Temple and Lehmann bounds for the field of an exponential charge in the p wave

In the continuum in three dimensions, H = −½∇² + V(r) in atomic units, with V(r) = −1/r + (1/r + 0.1)e^(−0.2r). Bound the lowest level E with ℓ = 1, using N-term polynomials in r times r² e^(−0.175r) or in r² times r² e^(−0.007r²) as reduced radial functions. Errors are relative to the binding energy.

Bounds are rounded outwards (lower ones down, upper ones up), and Temple's parameter ρ is rounded down. Errors and the gap come from the printed numbers.

Temple's bound, E ≥ ⟨H⟩ − σ²/(ρ − ⟨H⟩) with σ² = ⟨H²⟩ − ⟨H⟩², follows from (H − E)(H − ρ) ≥ 0. It needs a ρ above ⟨H⟩ and no higher than the rest of this sector's spectrum. Interval arithmetic shows V + 1/r² ≥ −0.023239 + 0.0023720202/sinh²(0.054r) − 0.0635314752 sech²(0.054r). That Pöschl–Teller potential, a constant plus ½[α²s(s − 1)/sinh²(αr) − α²b(b + 1) sech²(αr)] with α = 0.054, s = 1.87 and b = 6.12, adds ½[−α²(b − s − 2n)²] to that constant for n nodes. It therefore has its second level at −0.023239 + ½[−(0.054·2.25)²] ≈ −0.03062, so take ρ = −0.0307. For reference, node counting gives −0.048471726 < E < −0.048471725. The tables give the N-term Ritz upper bound, that state's variance and Temple bound, and Lehmann's lower bound. Brackets give errors from the middle of the node count's interval.

For u = r² e^(−0.175r), Hu/u = −0.65/r − 0.0153125 + e^(−0.2r)/r + 0.1e^(−0.2r). ⟨1/r⟩ = 7/80 = 0.0875, ⟨e^(−0.2r)/r⟩ = 16807/1171280 ≈ 0.01434926 and ⟨e^(−0.2r)⟩ = 16807/161051 ≈ 0.1043582, so ⟨H⟩ ≈ −0.04740242. The square is 0.4225/r² + 0.01990625/r + 0.00023447265625 − 1.3e^(−0.2r)/r² − 0.160625e^(−0.2r)/r − 0.0030625e^(−0.2r) + e^(−0.4r)/r² + 0.2e^(−0.4r)/r + 0.01e^(−0.4r), so ⟨H²⟩ ≈ 0.004313021 + 0.001741797 + 0.000234473 − 0.003419907 − 0.002304850 − 0.000319597 + 0.001037469 + 0.000829975 + 0.000221327 ≈ 0.002333708 and σ² ≈ 0.000086719. Temple subtracts 0.000086719/0.016702 ≈ 0.005192.
With u normalized and ru added, the matrices of 1, H and H² are S ≈ [[1, 14.2857], [14.2857, 244.898]], H ≈ [[−0.0474024, −0.669521], [−0.669521, −10.552]] and G ≈ [[0.00233371, 0.0314784], [0.0314784, 0.473482]]. From the unrounded entries, Ritz's equation is λ² + 0.0742752λ + 0.00127240 ≈ 0. Lehmann's bound, the best Temple bound in the span, is the root below ρ of det(G − ρH − λ(H − ρS)), here λ² − 0.0437447λ − 0.00450665 ≈ 0.
N | Ritz | its σ² | its Temple bound | Lehmann
1 | −0.0474 (2.2%) | 0.0000867 | −0.0526 (8.5%) | −0.0526 (8.5%)
2 | −0.04747 (2.1%) | 0.000110 | −0.0541 (12%) | −0.04874 (0.55%)
3 | −0.048156 (0.65%) | 0.0000228 | −0.04947 (2.1%) | −0.048557 (0.18%)
4 | −0.048441 (0.063%) | 2.52×10⁻⁶ | −0.04859 (0.24%) | −0.048535 (0.13%)
6 | −0.0484622 (0.020%) | 2.99×10⁻⁶ | −0.04864 (0.35%) | −0.048510 (0.079%)
8 | −0.04847118 (0.0011%) | 6.37×10⁻⁸ | −0.0484748 (0.0063%) | −0.0484733 (0.0032%)
At N = 8 (70 ms), the Ritz state's innermost 1% of probability carries 37% of σ², and its outermost 1% carries 23%. The node count's ρ = −0.0301 would take Lehmann's bound to −0.0484732 (0.0030%).

For u = r² e^(−0.007r²), Hu/u = −1/r + 0.035 − 0.000098r² + e^(−0.2r)/r + 0.1e^(−0.2r). ⟨1/r⟩ = 2√35/(75√π) ≈ 0.08900775, ⟨r²⟩ = 1250/7 ≈ 178.5714, ⟨e^(−0.2r)/r⟩ ≈ 0.01266901 and ⟨e^(−0.2r)⟩ ≈ 0.1067721, so ⟨H⟩ ≈ −0.04816153. The square is 1/r² − 0.07/r + 0.001225 + 0.000196r − 0.00000686r² + 0.000000009604r⁴ − 2e^(−0.2r)/r² − 0.13e^(−0.2r)/r + 0.007e^(−0.2r) − 0.000196r e^(−0.2r) − 0.0000196r²e^(−0.2r) + e^(−0.4r)/r² + 0.2e^(−0.4r)/r + 0.01e^(−0.4r), so ⟨H²⟩ ≈ 0.0093333333 − 0.0062305424 + 0.0012250000 + 0.0024922170 − 0.0012250000 + 0.0004287500 − 0.0036822809 − 0.0016469711 + 0.0007474049 − 0.0002052513 − 0.0002270944 + 0.0005594039 + 0.0005769096 + 0.0001872830 ≈ 0.002333162 and σ² ≈ 0.000013629. Temple subtracts 0.000013629/0.017462 ≈ 0.0007805.
Adding r²u gives S ≈ [[1, 178.571], [178.571, 44642.9]], H ≈ [[−0.0481615, −8.63455], [−8.63455, −1881.2]] and G ≈ [[0.00233316, 0.420472], [0.420472, 85.2388]]. From the unrounded entries, Ritz's equation is λ² + 0.0742844λ + 0.00125803 ≈ 0. Lehmann's is λ² + 0.0620699λ + 0.000643705 ≈ 0.
N | Ritz | its σ² | its Temple bound | Lehmann
1 | −0.04816 (0.64%) | 0.00001363 | −0.04895 (0.99%) | −0.04895 (0.99%)
2 | −0.04816 (0.64%) | 0.0000139 | −0.04896 (1.0%) | −0.04891 (0.90%)
3 | −0.0484559 (0.033%) | 1.48×10⁻⁶ | −0.048540 (0.14%) | −0.048536 (0.13%)
4 | −0.048456 (0.032%) | 1.38×10⁻⁶ | −0.048534 (0.13%) | −0.048519 (0.098%)
6 | −0.04847038 (0.0028%) | 1.95×10⁻⁷ | −0.0484814 (0.020%) | −0.0484797 (0.016%)
8 | −0.04847153 (0.00040%) | 3.99×10⁻⁸ | −0.0484738 (0.0043%) | −0.0484736 (0.0039%)
At N = 8 (1.3 s), the Ritz state's innermost 1% of probability carries 34% of σ², and its outermost 1% carries 14%.

With ρ = −0.0307, the tables give at best −0.0484733 ≤ E ≤ −0.04847153, a gap of 0.0037%.